The head of the 1 ← 0 band of ⁷⁵As¹H

For the ³Σ⁻ state of ⁷⁵As¹H, with electron spin ignored, let ρ = r/(1.535 Å) > 0 be the scaled bond length and z = 1 − 1/ρ. At rotational quantum number J, in cm⁻¹,

H_J = 7.194(−d²/dρ² + J(J + 1)/ρ²) + V, V = 162200z² − 63000z³ − 165000z⁴ − 157000z⁵ + 770000z⁶.

The constant B = 7.194 belongs to the reduced mass 0.99445 u. V was fitted to CCSD(T)/def2-TZVPP energies from 1.22 to 2.18 Å (rms error 10 cm⁻¹ about its unrounded minimum) and made to keep a single well outside that range; the rounded numbers define H_J.

Its eigenvalues are E(v, J), v = 0, 1, …. The R branch has lines R(J) = E(1, J + 1) − E(0, J). Find a J at which they stop rising and turn back, and prove it. All claims are about this model, not about experiment.

Bounds, including derived ones, are rounded outwards (lower ones down, upper ones up). Widths come from the rounded bounds, not all of which are printed.

An uncertified grid solution has rotational constants B₀ = 7.0925 and B₁ = 6.8877. With m = J + 1 the lines are then near 2076.11 + 13.9802m − 0.2048m², highest at J ≈ 33.1. The centrifugal term −4Dm³, with D = 7.194²/162200 = 0.000319, moves this to 26.2, and the grid's own lines peak at J = 26. A proof needs opposite signs for

R(26) − R(25) = E(1, 27) − E(1, 26) − E(0, 26) + E(0, 25),
R(27) − R(26) = E(1, 28) − E(1, 27) − E(0, 27) + E(0, 26).

Upper bounds alone decide neither. Sharp lower bounds up to v = 1 need a rough one on v = 2. Sturm's theorem gives V ≥ 111800(z + 0.012)² − 54 on z < 1. This Kratzer potential has the exact levels 111800·1.012²·(1 − g/n²) − 54, with g = 111800/7.194 = 15540.7284 and n = v + ½ + √(g + (J + ½)²). Hence E(2, 25) ≥ 8738 (n = 129.743775), E(2, 26) ≥ 9070 (n = 129.947944), E(2, 27) ≥ 9413 (n = 130.159619) and E(2, 28) ≥ 9766 (n = 130.378764).

At J = 27, the 2 functions ρ^(147.6 + k) exp(−140ρ), k = 0, 1, have Ritz values θ = 6252.59, 8173.86, rounded up. The residuals (H − θᵢ)φᵢ of the Ritz vectors have the Gram matrix

G ≈ [1681, −194.1; −194.1, 5410].

The distances to 9413 are d = 3160, 1239. Lehmann's lower bounds are the eigenvalues of the matrix form of Temple's formula,

θᵢδᵢⱼ − Gᵢⱼ/√(dᵢdⱼ) ≈ [6252.05, 0.10; 0.10, 8169.49],

namely E(0, 27) ≥ 6252.04 and E(1, 27) ≥ 8169.48.

The table's first two rows take their upper bounds from ρ^147.6 to ρ^148.6, times exp(−140ρ), and each later row adds one power at either end. Widths of enclosures are relative to 2B = 14.388, the spacing of lines near the band's origin. Bounds that are not printed are kept to 6 decimals. Lehmann's times leave out optimizing the Kratzer potential and the exponents.

lower bounds | width of E(0, 27) | width of E(1, 27) | R(26) − R(25) | R(27) − R(26) | time
Kratzer | 994% | 2730% | [−540, 541] | [−534, 538] | 300 ms
Lehmann, 2 functions | 3.8% | 30% | [−7, 7] | [−6, 7] | 20 ms
Lehmann, 4 functions | 0.020% | 29% | [−3.8, 4.7] | [−4.5, 4.1] | 20 ms
Lehmann, 6 functions | 0.00097% | 0.026% | [0.4257, 0.4320] | [−0.194, −0.180] | 30 ms
Lehmann, 8 functions | 3.5×10⁻⁵% | 0.013% | [0.4274, 0.4312] | [−0.1875, −0.1833] | 30 ms
Lehmann, 10 functions | 7.0×10⁻⁶% | 5.6×10⁻⁵% | [0.429327, 0.429350] | [−0.185270, −0.185255] | 40 ms

Both signs are first decided with 6 functions. The last row gives

J | E(0, J) | E(1, J + 1) | R(J)
25 | [5546.863405, 5546.863406] | [7825.464858, 7825.464871] | [2278.601452, 2278.601466]
26 | [5893.755576, 5893.755577] | [8172.786370, 8172.786378] | [2279.030793, 2279.030802]
27 | [6252.247235, 6252.247236] | [8531.092768, 8531.092773] | [2278.845532, 2278.845538]

So the R branch of ⁷⁵As¹H turns back at J = 26, about 203 cm⁻¹ above the band's origin. The rigid estimate 33.1 is 7 lines too late, and the corrected one, 26.2, names the right line.

Gaps and ratios use the printed bounds unless stated. Intermediate decimals and uncertified values are each rounded from full precision.